LiHe³⁺ at a bond length of 1.2: a lower bound from the local energy of a Jastrow function, built term by term from a shortlist

Two electrons move around these fixed nuclei, with positions (x, y, z) in bohr:
  1: charge 3 at (0, 0, −0.27)
  2: charge 2 at (0, 0, 0.93)
E is the ground-state energy. In atomic units, without the constant repulsion between the nuclei, H = −∇²/2 + V, where ∇ acts on the coordinates of both electrons, u is the distance between them, and V is 1/u plus the sum over electrons and nuclei of −(charge)/(distance). Write Δ for ∇².
A variational calculation with many Gaussians gives −10.904, a little above E (computed). The task is to prove a lower bound without a basis set.

Terms that are alike share a coefficient, and are written as sums:
  Σ is over all the nuclei
  Σ_A is over nucleus 1
  Σ_B is over nucleus 2
  Σ_K is over the pair (1, 2), 1.2 apart
Inside a sum, a is an electron's distance from the first nucleus and b from the second. So |∇a| = 1 and Δa = 2/a, and c = ∇a·∇b is the cosine of the angle between the directions to the two nuclei. Also r² = x² + y² + z². A term for one electron stands for its sum over both.
Terms for both electrons depend on u and, inside a sum, on the electrons' distances a₁ and a₂ from the nucleus, on Hylleraas's coordinates s = a₁ + a₂ and t = a₁ − a₂, and on the scalar product h of their positions measured from it. In those terms p = a₁a₂, and c is instead h/p, the cosine of the angle between the electrons. Then
  |∇s|² = 2, |∇t|² = 2, |∇u|² = 2, |∇h|² = (s² + t²)/2, ∇s·∇t = 0, ∇s·∇u = s(1 − c)/u, ∇s·∇h = sc, ∇t·∇u = t(1 + c)/u, ∇t·∇h = −tc, ∇u·∇h = −u, Δs = 2s/p, Δt = −2t/p, Δu = 4/u, Δh = 0.
They may also use g = Σ(1/(0.1 + a²)) and v = z/√(0.3 + r²), with a subscript for the electron.

The local energy of φ = exp(−S) is
  W = Hφ/φ = V + ΔS/2 − |∇S|²/2.
For any state ψ, integration by parts gives ⟨ψ|H − W|ψ⟩ = ∫|∇ψ − ψ∇φ/φ|²/2 ≥ 0, so E ≥ inf W (Barta's inequality). Here S must be finite inside the region. It may have cusps, but no kink across a surface, which would add a delta function to W. W is concave in the coefficients of S, so optimizing them is a convex problem with one constraint for each configuration, and only a few constraints are active. Adding a multiple of f to S changes W at the rate Δf/2 − ∇S·∇f. It can raise the best bound by at most its coefficient times the sum of these rates, weighted by the active constraints' Lagrange multipliers. Limits are for ε → 0⁺. Where W diverges, the constraint is that its leading coefficient is not negative, and the rates are those of that coefficient. The rates use the printed coefficients. Multipliers and optimized values are only computed. The multipliers add up to 1, apart from those where W diverges, and negligible ones are left out. “Proved” means that W ≥ the bound was verified for all configurations by interval arithmetic on boxes, with 1/r as a coordinate far away, and with each pole bounded through its coefficient. In six dimensions that is costly, so only the last S is proved. To keep it affordable, the optimization holds the coefficient of each pole at a nucleus above 0.036, and that of 1/u above 0.15. The proved bound is rounded down, and the gaps and the final percentage come from the printed energies.

Start with S = α Σ_A(a) + β Σ_B(a), a product of orbitals on all the nuclei. W's poles at the nuclei must not be negative, so α ≥ 3 and β ≥ 2. But far away all the ∇a are parallel, so |∇S|² tends to at least 50, and the best bound is only −25. S needs each cusp only near its own nucleus.

The first new term comes from a scan of logarithms and reciprocals of sums over the nuclei, with constants sized from the charges and the variational calculation. Every candidate in turn is added, with all the coefficients roughly optimized, and one is picked by how much of the gap to the computed E it closes, with a penalty for its length. The other candidates shown are sampled afterwards, favouring those that gain, but leaving out any that beat it or nearly tie.

Round 1. About 70 candidates are tried for a term γf, including these:
  f = ln(Σ(exp(−3a))), for which, with m for the sum, ∇m = Σ((−3 exp(−3a))∇a), Δm = Σ((9 − 6/a) exp(−3a)) and Δf = Δm/m − |∇m|²/m².
  f = ln(Σ(exp(−1.5a))), for which, with m for the sum, ∇m = Σ((−1.5 exp(−1.5a))∇a), Δm = Σ((2.25 − 3/a) exp(−1.5a)) and Δf = Δm/m − |∇m|²/m².
  f = ln(5 Σ_A(exp(−1.5a)) + Σ_B(exp(−1.5a))).
With all the coefficients optimized again:
  f | best γ | bound
  ln(Σ(exp(−3a))) | −0.64 | −12.4
  ln(Σ(exp(−1.5a))) | −1.8 | −12.3
  ln(5 Σ_A(exp(−1.5a)) + Σ_B(exp(−1.5a))) | −3.0 | −11.9
Keep ln(5 Σ_A(exp(−1.5a)) + Σ_B(exp(−1.5a))), so that S = α Σ_A(a) + β Σ_B(a) + γ ln(5 Σ_A(exp(−1.5a)) + Σ_B(exp(−1.5a))).
Refined further, the optimum has γ ≈ −2.94, β ≈ −0.00788 and α ≈ −1.24, and before rounding gives inf W ≈ −11.9 (computed), which leaves a gap of 1.0 to the computed E.
At the optimum, the active constraints are:
  (1) electron 1 at (0.4, 0, −0.09), 0.44 from nucleus 1; electron 2 at (−0.69, 0, 0.86), 0.69 from nucleus 2; u ≈ 1.4: multiplier 1
  (2) electron 1 at (ε, 0, −0.27), on nucleus 1; electron 2 at (0.73, 0, 1.88), 1.2 from nucleus 2; u ≈ 2.3: εW → α − 1.45γ − 3 (to three digits), multiplier 2.1

Later terms often gain nothing until others are there, so a larger search, which is not shown, first makes a shortlist. From about 210 simple terms, sized in the same way, it adds many to S, picking each to reduce the mean square of W's shortfall below a goal near the computed E. It then drops the least useful of them until 10 are left, and repeats the adding and dropping twice more.
The later rounds go back to the S of round 1, and only decide in what order to add these terms, and when to stop. Each optimizes roughly with every unused one, then fully with the three that look best, and keeps the best of those. Their pairs are tried too, and the best pair is kept instead if it does clearly better and none of the three gains much alone. Only then are the pairs shown, without near-ties. A few other terms are drawn at random for comparison. They are never kept, and are left out if they nearly tie with the best of the three, or beat it.

Round 2. The shortlist has 10 candidates for a term δf, and those that look best include these:
  f = u, Δf = 4/u.
  f = ln(0.5 + u), Δf = 4/(u(0.5 + u)) − 2/(0.5 + u)².
Others, for comparison:
  f = Σ_A(t²/(1 + s)), Δf = Σ_A(4/(1 + s) − 4t²/(p(1 + s)) − 2st²/(p(1 + s)²) + 4t²/(1 + s)³).
  f = v₁v₂.
One more from the shortlist is left out, because its weighted sum of rates is unreliable.
With all the coefficients optimized again:
  f | rates at (1), (2) | weighted sum | best δ | bound
  u | −2.7, 0 | −2.7 | −0.042 | −11.79
  ln(0.5 + u) | −1.6, 0 | −1.6 | −0.087 | −11.77
  Σ_A(t²/(1 + s)) | 0.38, −1.9 | −3.6 | no gain (meaning under about 1% of what is left to gain)
  v₁v₂ | −0.68, 0 | −0.68 | no gain
Keep ln(0.5 + u), so that S = α Σ_A(a) + β Σ_B(a) + γ ln(5 Σ_A(exp(−1.5a)) + Σ_B(exp(−1.5a))) + δ ln(0.5 + u).
Refined further, the optimum has δ ≈ −0.0878, γ ≈ −2.81, β ≈ 0.0361 and α ≈ −1.04, and before rounding gives inf W ≈ −11.77 (computed), which leaves a gap of 0.87.
At the optimum, the active constraints are:
  (1) electron 1 at (0.23, 0, −0.13), 0.27 from nucleus 1; electron 2 at (0.8, 0, 1.14), 0.83 from nucleus 2; u ≈ 1.4: multiplier 0.83
  (2) electron 1 at (0.43, 0, −0.1), 0.46 from nucleus 1; electron 2 at (−0.72, 0, 0.99), 0.72 from nucleus 2; u ≈ 1.6: multiplier 0.17
  (3) electron 1 at (ε, 0, −0.27), on nucleus 1; electron 2 at (1.92, 0, 2.3), 2.4 from nucleus 2; u ≈ 3.2: εW → α − 1.45γ − 3 (to three digits), multiplier 1.4

Round 3. The shortlist has nine candidates for a term ηf, and these look best:
  f = z²/(0.2 + r²), Δf = 2/(0.2 + r²) − 14z²/(0.2 + r²)² + 8r²z²/(0.2 + r²)³.
  f = ln(Σ(a)), for which, with m for the sum, ∇m = Σ((1)∇a), Δm = Σ(2/a) and Δf = Δm/m − |∇m|²/m².
  f = Σ_A(t²/(0.5 + u)), Δf = Σ_A(4/(0.5 + u) − 4t²/(p(0.5 + u)) − 4t²(2 + c)/(u(0.5 + u)²) + 4t²/(0.5 + u)³).
Others, for comparison:
  f = Σ(t²u/(1 + s)³), Δf = Σ(4t²(2 + c)/(u(1 + s)³) + 4u/(1 + s)³ − 4t²u/(p(1 + s)³) + 6st²(c − 1)/(u(1 + s)⁴) − 6st²u/(p(1 + s)⁴) + 24t²u/(1 + s)⁵).
  f = ln(0.1 Σ_A(exp(−3a)) + Σ_B(exp(−3a))).
  f = Σ_B(u³/(2 + s)³), Δf = Σ_B(24u/(2 + s)³ − 18su(1 − c)/(2 + s)⁴ − 6su³/(p(2 + s)⁴) + 24u³/(2 + s)⁵).
  f = Σ_K(ab/(0.1 + a + b)), Δf = Σ_K(2a/(b(0.1 + a + b)) + 2b/(a(0.1 + a + b)) + 2c/(0.1 + a + b) − 2a(2 + c)/(0.1 + a + b)² − 2b(2 + c)/(0.1 + a + b)² + 4ab(1 + c)/(0.1 + a + b)³).
With all the coefficients optimized again:
  f | rates at (1), (2), (3) | weighted sum | best η | bound
  z²/(0.2 + r²) | 3.7, 2.6, 0 | 3.5 | 0.019 | −11.73
  ln(Σ(a)) | −0.27, −2.2, 0.83 | 0.56 | no gain
  Σ_A(t²/(0.5 + u)) | −4.5, 0.58, −1.7 | −6.0 | −0.044 | −11.70
  Σ(t²u/(1 + s)³) | 0.44, 0.33, −0.59 | −0.40 | no gain
  ln(0.1 Σ_A(exp(−3a)) + Σ_B(exp(−3a))) | 3.95, 5.43, −2.36 | 0.90 | 0.018 | −11.76
  Σ_B(u³/(2 + s)³) | 0.18, −0.31, 0 | 0.097 | 0.29 | −11.76
  Σ_K(ab/(0.1 + a + b)) | −0.93, −1.4, 0.92 | 0.28 | 0.057 | −11.76
Keep Σ_A(t²/(0.5 + u)), so that S = α Σ_A(a) + β Σ_B(a) + γ ln(5 Σ_A(exp(−1.5a)) + Σ_B(exp(−1.5a))) + δ ln(0.5 + u) + η Σ_A(t²/(0.5 + u)).
Refined further, the optimum has η ≈ −0.0421, δ ≈ −0.148, γ ≈ −2.99, β ≈ 0.0286 and α ≈ −1.31, and before rounding gives inf W ≈ −11.7 (computed), which leaves a gap of 0.80.
At the optimum, the active constraints are:
  (1) electron 1 at (0.374, 0.001, −0.183), 0.38 from nucleus 1; electron 2 at (0.496, 0, 0.857), 0.50 from nucleus 2; u ≈ 1.0: multiplier 0.77
  (2) electron 1 at (0.49, 0, −0.1), 0.52 from nucleus 1; electron 2 at (−0.69, 0, 0.91), 0.69 from nucleus 2; u ≈ 1.6: multiplier 0.23
  (3) electron 1 at (ε², 0, −0.27), on nucleus 1; electron 2 at (0.8ε, 0, −0.27 − 0.6ε), on nucleus 1; u → 0: ε²W → α − 1.45γ − 3 (to three digits), multiplier 1.7

Round 4. The shortlist has eight candidates for a term ζf, and these look best:
  f = Σ(t²/(1 + u)), Δf = Σ(4/(1 + u) − 4t²/(p(1 + u)) − 4t²(2 + c)/(u(1 + u)²) + 4t²/(1 + u)³).
  f = ln(2 Σ_A(exp(−1.5a)) + Σ_B(exp(−1.5a))).
  f = Σ_A(1/(0.5 + s)), Δf = Σ_A(4/(0.5 + s)³ − 2s/(p(0.5 + s)²)).
Others, for comparison:
  f = ln(Σ(exp(−6a))), for which, with m for the sum, ∇m = Σ((−6 exp(−6a))∇a), Δm = Σ((36 − 12/a) exp(−6a)) and Δf = Δm/m − |∇m|²/m².
  f = Σ_B(u³/(1 + s)³), Δf = Σ_B(24u/(1 + s)³ − 18su(1 − c)/(1 + s)⁴ − 6su³/(p(1 + s)⁴) + 24u³/(1 + s)⁵).
  f = z²/(0.2 + r²)², Δf = 2/(0.2 + r²)² − 28z²/(0.2 + r²)³ + 24r²z²/(0.2 + r²)⁴.
With all the coefficients optimized again:
  f | rates at (1), (2), (3) | weighted sum | best ζ | bound
  Σ(t²/(1 + u)) | 0.79, 2.0, 0 | 1.1 | 0.022 | −11.68
  ln(2 Σ_A(exp(−1.5a)) + Σ_B(exp(−1.5a))) | 1.80, 3.42, −1.39 | −0.19 | −2.0 | −11.52
  Σ_A(1/(0.5 + s)) | 0.53, 0.59, −4.0 | −6.3 | −0.026 | −11.63
  ln(Σ(exp(−6a))) | 3.7, 12, −6.0 | −4.6 | −0.016 | −11.66
  Σ_B(u³/(1 + s)³) | 0.50, −0.76, 0 | 0.21 | 0.098 | −11.69
  z²/(0.2 + r²)² | 6.9, 6.6, 0 | 6.8 | 0.0065 | −11.67
Keep ln(2 Σ_A(exp(−1.5a)) + Σ_B(exp(−1.5a))), so that S = α Σ_A(a) + β Σ_B(a) + γ ln(5 Σ_A(exp(−1.5a)) + Σ_B(exp(−1.5a))) + δ ln(0.5 + u) + η Σ_A(t²/(0.5 + u)) + ζ ln(2 Σ_A(exp(−1.5a)) + Σ_B(exp(−1.5a))).
Refined further, the optimum has ζ ≈ −2.01, η ≈ −0.0953, δ ≈ −0.202, γ ≈ 0.0635, β ≈ −0.141 and α ≈ 0.344, and before rounding gives inf W ≈ −11.52 (computed), which leaves a gap of 0.62.
At the optimum, the active constraints are:
  (1) electron 1 at (0.39, 0, −0.05), 0.45 from nucleus 1; electron 2 at (−0.9/ε, 0, −0.4/ε), far away: multiplier 0.54
  (2) electron 1 at (0.22, 0, −0.06), 0.30 from nucleus 1; electron 2 at (0.44, 0, 1.01), 0.45 from nucleus 2; u ≈ 1.1: multiplier 0.23
  (3) electron 1 at (0.18, 0, −0.02), 0.31 from nucleus 1; electron 2 at (−0.84, 0, 0.26), 0.99 from nucleus 1; u ≈ 1.1: multiplier 0.21
  (4) electron 1 at (0.09, 0, −0.05), 0.24 from nucleus 1; electron 2 at (0.6, 0, 0.39), 0.81 from nucleus 2; u ≈ 0.67: multiplier 0.02
  (5) electron 1 at (ε², 0, −0.27), on nucleus 1; electron 2 at (0.6ε, 0, 0.8ε − 0.27), on nucleus 1; u → 0: ε²W → α − 1.45γ − 1.39ζ − 3 (to three digits), multiplier 2.4

Round 5. The shortlist has seven candidates for a term κf, and these look best:
  f = u.
  f = z²/(0.2 + r²).
  f = Σ_A(1/(0.5 + s)).
Others, for comparison:
  f = Σ_B(h/(0.5 + s)³), Δf = Σ_B(−6hs/(p(0.5 + s)⁴) − 6sc/(0.5 + s)⁴ + 24h/(0.5 + s)⁵).
  f = Σ_B(h/(2 + s)³), Δf = Σ_B(−6hs/(p(2 + s)⁴) − 6sc/(2 + s)⁴ + 24h/(2 + s)⁵).
With all the coefficients optimized again:
  f | rates at (1), (2), (3), (4), (5) | weighted sum | best κ | bound
  u | −6.1, 2.3, −1.7, 3.5, 0 | −3.1 | −0.041 | −11.45
  z²/(0.2 + r²) | 3.1, 3.8, 5.3, 5.7, 0 | 3.8 | 0.055 | −11.37
  Σ_A(1/(0.5 + s)) | 0, 0.38, 0.58, 0.26, −4.0 | −9.4 | −0.049 | −11.24
  Σ_B(h/(0.5 + s)³) | 0, −0.044, 0.14, −0.17, 0 | 0.016 | no gain
  Σ_B(h/(2 + s)³) | 0, −0.0075, 0.041, −0.019, 0 | 0.0065 | no gain
Keep Σ_A(1/(0.5 + s)), so that S = α Σ_A(a) + β Σ_B(a) + γ ln(5 Σ_A(exp(−1.5a)) + Σ_B(exp(−1.5a))) + δ ln(0.5 + u) + η Σ_A(t²/(0.5 + u)) + ζ ln(2 Σ_A(exp(−1.5a)) + Σ_B(exp(−1.5a))) + κ Σ_A(1/(0.5 + s)).
Refined further, the optimum has κ ≈ −0.0504, ζ ≈ −1.94, η ≈ −0.146, δ ≈ −0.205, γ ≈ 0.121, β ≈ −0.00668 and α ≈ 0.336, and before rounding gives inf W ≈ −11.24 (computed), which leaves a gap of 0.34.
At the optimum, the active constraints are:
  (1) electron 1 at (0.28, 0, −0.29), 0.28 from nucleus 1; electron 2 at (0.45, 0, 0.81), 0.47 from nucleus 2; u ≈ 1.1: multiplier 0.31
  (2) electron 1 at (0.16, 0, −0.26), 0.16 from nucleus 1; electron 2 at (0.38, 0, 0.19), 0.60 from nucleus 1; u ≈ 0.50: multiplier 0.22
  (3) electron 1 at (−0.26, 0, −0.22), 0.26 from nucleus 1; electron 2 at (0.64, 0, 0.16), 0.77 from nucleus 1; u ≈ 0.98: multiplier 0.22
  (4) electron 1 at (0.27, 0, −0.26), 0.27 from nucleus 1; electron 2 at (−0.58, 0, 0.93), 0.58 from nucleus 2; u ≈ 1.5: multiplier 0.11
  (5) electron 1 at (0, 0, 1.27), 0.34 from nucleus 2; electron 2 at (0, 0, −1/ε), far away: multiplier 0.08
  (6) electron 1 at (−0.54, 0, −0.29), 0.54 from nucleus 1; electron 2 at (1/ε, 0, 0.1/ε), far away: multiplier 0.06

Round 6. The shortlist has six candidates for a term νf, and these look best:
  f = Σ(t²/(1 + u)).
  f = u.
  f = (v₁ − v₂)²/(0.5 + u).
Others, for comparison:
  f = g₁g₂.
  f = Σ_K(1/(0.2 + ab)), Δf = Σ_K(−2a/(b(0.2 + ab)²) − 2b/(a(0.2 + ab)²) − 2c/(0.2 + ab)² + 2a²/(0.2 + ab)³ + 2b²/(0.2 + ab)³ + 4abc/(0.2 + ab)³).
With all the coefficients optimized again:
  f | rates at (1), (2), (3), (4), (5), (6) | weighted sum | best ν | bound
  Σ(t²/(1 + u)) | −0.23, −1.0, 1.3, 0.89, 8.0, 5.7 | 1.1 | 0.022 | −11.23
  u | 0.88, 3.9, −2.7, −2.6, −6.4, −6.2 | −0.63 | no gain
  (v₁ − v₂)²/(0.5 + u) | −3.2, −5.5, 1.3, −0.32, 0, 0 | −2.0 | −0.0048 | −11.24
  g₁g₂ | 160, −160, 77, 130, 0, 0 | 46 | 0.00018 | −11.24
  Σ_K(1/(0.2 + ab)) | 12, 0.36, 8.6, 11, 11, 5.8 | 8.1 | 0.0013 | −11.24
Some pairs, as νf + τg:
  f | g | best ν, τ | bound
  Σ(t²/(1 + u)) | (v₁ − v₂)²/(0.5 + u) | 0.047, −0.026 | −11.20
  (v₁ − v₂)²/(0.5 + u) | u | −0.014, −0.021 | −11.23
  Σ(t²/(1 + u)) | u | 0.024, −0.0057 | −11.23
Keep Σ(t²/(1 + u)) and (v₁ − v₂)²/(0.5 + u), so that S = α Σ_A(a) + β Σ_B(a) + γ ln(5 Σ_A(exp(−1.5a)) + Σ_B(exp(−1.5a))) + δ ln(0.5 + u) + η Σ_A(t²/(0.5 + u)) + ζ ln(2 Σ_A(exp(−1.5a)) + Σ_B(exp(−1.5a))) + κ Σ_A(1/(0.5 + s)) + ν Σ(t²/(1 + u)) + τ(v₁ − v₂)²/(0.5 + u).
Refined further, the optimum has τ ≈ −0.0253, ν ≈ 0.0478, κ ≈ −0.0647, ζ ≈ −1.77, η ≈ −0.182, δ ≈ −0.213, γ ≈ −0.131, β ≈ 0.0264 and α ≈ 0.184, and before rounding gives inf W ≈ −11.202 (computed), which leaves a gap of 0.30.
At the optimum, the active constraints with the largest multipliers, apart from those where W diverges, are:
  (1) electron 1 at (0.27, 0, −0.28), 0.27 from nucleus 1; electron 2 at (−0.7, 0, 0.83), 0.71 from nucleus 2; u ≈ 1.5: multiplier 0.33
  (2) electron 1 at (−0.27, 0, −0.191), 0.28 from nucleus 1; electron 2 at (0.623, 0, −0.021), 0.67 from nucleus 1; u ≈ 0.91: multiplier 0.32
  (3) electron 1 at (0.31, 0, −0.33), 0.32 from nucleus 1; electron 2 at (0.34, 0, 0.8), 0.36 from nucleus 2; u ≈ 1.1: multiplier 0.2
  (4) electron 1 at (0.31, 0, −0.1), 0.35 from nucleus 1; electron 2 at (−0.9/ε, 0, −0.4/ε), far away: multiplier 0.1

Round 7. The shortlist has four candidates for a term ξf, and these look best:
  f = z²/(0.2 + r²).
  f = Σ_A(u²/(0.5 + s)), Δf = Σ_A(12/(0.5 + s) − 4s(1 − c)/(0.5 + s)² − 2su²/(p(0.5 + s)²) + 4u²/(0.5 + s)³).
  f = u.
Others, for comparison:
  f = Σ_B(h/(2 + s)³).
  f = Σ_K((a − b)²/(a + b)²), Δf = Σ_K(4(a − b)/(a(a + b)²) − 4(a − b)/(b(a + b)²) + 4(1 − c)/(a + b)² − 4(a − b)²/(a(a + b)³) − 4(a − b)²/(b(a + b)³) + 12(1 + c)(a − b)²/(a + b)⁴).
  f = ln(0.1 Σ_A(exp(−2.5a)) + Σ_B(exp(−2.5a))).
With all the coefficients optimized again:
  f | best ξ | bound
  z²/(0.2 + r²) | 0.049 | −11.165
  Σ_A(u²/(0.5 + s)) | −0.0099 | −11.191
  u | −0.024 | −11.187
  Σ_B(h/(2 + s)³) | no gain
  Σ_K((a − b)²/(a + b)²) | no gain
  ln(0.1 Σ_A(exp(−2.5a)) + Σ_B(exp(−2.5a))) | 0.054 | −11.184
Keep z²/(0.2 + r²), so that S = α Σ_A(a) + β Σ_B(a) + γ ln(5 Σ_A(exp(−1.5a)) + Σ_B(exp(−1.5a))) + δ ln(0.5 + u) + η Σ_A(t²/(0.5 + u)) + ζ ln(2 Σ_A(exp(−1.5a)) + Σ_B(exp(−1.5a))) + κ Σ_A(1/(0.5 + s)) + ν Σ(t²/(1 + u)) + τ(v₁ − v₂)²/(0.5 + u) + ξz²/(0.2 + r²).
Refined further, the optimum has ξ ≈ 0.0499, τ ≈ −0.0387, ν ≈ 0.0331, κ ≈ −0.0333, ζ ≈ −2.08, η ≈ −0.151, δ ≈ −0.213, γ ≈ 0.202, β ≈ −0.0721 and α ≈ 0.32, and before rounding gives inf W ≈ −11.165 (computed), which leaves a gap of 0.26.
At the optimum, the active constraints with the largest multipliers, apart from those where W diverges, are:
  (1) electron 1 at (−0.26, 0, −0.24), 0.26 from nucleus 1; electron 2 at (0.65, 0, 0.39), 0.85 from nucleus 2; u ≈ 1.1: multiplier 0.66
  (2) electron 1 at (0.26, 0, −0.36), 0.28 from nucleus 1; electron 2 at (−0.57, 0, 0.95), 0.57 from nucleus 2; u ≈ 1.6: multiplier 0.23
  (3) electron 1 at (0, 0, 0.15), 0.42 from nucleus 1; electron 2 at (0, 0, −1/ε), far away: multiplier 0.07
  (4) electron 1 at (0.06, 0, −0.35), 0.10 from nucleus 1; electron 2 at (0.24, 0, −0.55), 0.37 from nucleus 1; u ≈ 0.27: multiplier 0.04

Round 8. The shortlist has three candidates for a term θf:
  f = Σ_A(u²/(0.5 + s)).
  f = u.
  f = ln(Σ(a)).
Others, for comparison:
  f = Σ_A(h/(1 + s)³), Δf = Σ_A(−6hs/(p(1 + s)⁴) − 6sc/(1 + s)⁴ + 24h/(1 + s)⁵).
  f = Σ_A(t²/(2 + s)), Δf = Σ_A(4/(2 + s) − 4t²/(p(2 + s)) − 2st²/(p(2 + s)²) + 4t²/(2 + s)³).
With all the coefficients optimized again:
  f | best θ | bound
  Σ_A(u²/(0.5 + s)) | −0.010 | −11.150
  u | −0.024 | −11.145
  ln(Σ(a)) | −0.031 | −11.158
  Σ_A(h/(1 + s)³) | 0.062 | −11.157
  Σ_A(t²/(2 + s)) | −0.031 | −11.158
Some pairs, as θf + ωg:
  f | g | best θ, ω | bound
  u | ln(Σ(a)) | −0.047, −0.061 | −11.122
  u | Σ_A(u²/(0.5 + s)) | −0.082, 0.029 | −11.137
  Σ_A(u²/(0.5 + s)) | ln(Σ(a)) | −0.025, −0.050 | −11.137
Keep u and ln(Σ(a)), so that S = α Σ_A(a) + β Σ_B(a) + γ ln(5 Σ_A(exp(−1.5a)) + Σ_B(exp(−1.5a))) + δ ln(0.5 + u) + η Σ_A(t²/(0.5 + u)) + ζ ln(2 Σ_A(exp(−1.5a)) + Σ_B(exp(−1.5a))) + κ Σ_A(1/(0.5 + s)) + ν Σ(t²/(1 + u)) + τ(v₁ − v₂)²/(0.5 + u) + ξz²/(0.2 + r²) + θu + ω ln(Σ(a)).
Refined further, the optimum has ω ≈ −0.0621, θ ≈ −0.0476, ξ ≈ 0.0389, τ ≈ −0.0375, ν ≈ 0.0381, κ ≈ −0.0417, ζ ≈ −2.09, η ≈ −0.176, δ ≈ −0.165, γ ≈ 0.238, β ≈ 0.00503 and α ≈ 0.374, and before rounding gives inf W ≈ −11.122 (computed), which leaves a gap of 0.22.
At the optimum, the active constraints with the largest multipliers are:
  (1) electron 1 at (0.34, 0, −0.33), 0.35 from nucleus 1; electron 2 at (0.38, 0, 0.71), 0.44 from nucleus 2; u ≈ 1.0: multiplier 0.34
  (2) electron 1 at (−0.02, 0.23, −0.19), 0.24 from nucleus 1; electron 2 at (0.71, 0, 0.08), 0.79 from nucleus 1; u ≈ 0.81: multiplier 0.3
  (3) electron 1 at (0.14, 0, −0.38), 0.18 from nucleus 1; electron 2 at (−0.06, 0, −0.91), 0.64 from nucleus 1; u ≈ 0.57: multiplier 0.13
  (4) electron 1 at (−0.09, 0, −0.09), 0.20 from nucleus 1; electron 2 at (0.45, 0, 0.2), 0.65 from nucleus 1; u ≈ 0.61: multiplier 0.11

Round 9. The shortlist has one candidate for a term σf:
  f = Σ_A(u²/(0.5 + s)).
Others, for comparison:
  f = Σ(u³/(2 + s)³), Δf = Σ(24u/(2 + s)³ − 18su(1 − c)/(2 + s)⁴ − 6su³/(p(2 + s)⁴) + 24u³/(2 + s)⁵).
  f = ln(0.03 Σ_A(exp(−3a)) + Σ_B(exp(−3a))).
  f = Σ_K(ln(0.05 + (a − b)²)), Δf = Σ_K(4(a − b)/(a(0.05 + (a − b)²)) − 4(a − b)/(b(0.05 + (a − b)²)) + 4(1 − c)/(0.05 + (a − b)²) + 8(a − b)²(c − 1)/(0.05 + (a − b)²)²).
With all the coefficients optimized again:
  f | best σ | bound
  Σ_A(u²/(0.5 + s)) | 0.052 | −11.104
  Σ(u³/(2 + s)³) | 0.062 | −11.111
  ln(0.03 Σ_A(exp(−3a)) + Σ_B(exp(−3a))) | 0.018 | −11.118
  Σ_K(ln(0.05 + (a − b)²)) | no gain
Keep Σ_A(u²/(0.5 + s)), so that S = α Σ_A(a) + β Σ_B(a) + γ ln(5 Σ_A(exp(−1.5a)) + Σ_B(exp(−1.5a))) + δ ln(0.5 + u) + η Σ_A(t²/(0.5 + u)) + ζ ln(2 Σ_A(exp(−1.5a)) + Σ_B(exp(−1.5a))) + κ Σ_A(1/(0.5 + s)) + ν Σ(t²/(1 + u)) + τ(v₁ − v₂)²/(0.5 + u) + ξz²/(0.2 + r²) + θu + ω ln(Σ(a)) + σ Σ_A(u²/(0.5 + s)).
Refined further, the optimum has σ ≈ 0.0532, ω ≈ −0.0855, θ ≈ −0.151, ξ ≈ 0.0316, τ ≈ −0.0316, ν ≈ 0.0309, κ ≈ −0.0399, ζ ≈ −2.05, η ≈ −0.169, δ ≈ −0.112, γ ≈ 0.215, β ≈ 0.0367 and α ≈ 0.422, and before rounding gives inf W ≈ −11.104 (computed), which leaves a gap of 0.20.

With the coefficients rounded one at a time, optimizing the rest again, and with room left for the interval arithmetic,
  S = 0.4 Σ_A(a) + 0.036 Σ_B(a) + 0.19 ln(5 Σ_A(exp(−1.5a)) + Σ_B(exp(−1.5a))) − 0.122 ln(0.5 + u) − 0.17 Σ_A(t²/(0.5 + u)) − 2.03 ln(2 Σ_A(exp(−1.5a)) + Σ_B(exp(−1.5a))) − 0.042 Σ_A(1/(0.5 + s)) + 0.03 Σ(t²/(1 + u)) − 0.03(v₁ − v₂)²/(0.5 + u) + 0.03z²/(0.2 + r²) − 0.14u − 0.08 ln(Σ(a)) + 0.05 Σ_A(u²/(0.5 + s))
is proved to give E ≥ −11.13. Without the electrons' repulsion the energy would be −12.512 (computed), so the bound recovers about 86% of what the repulsion adds.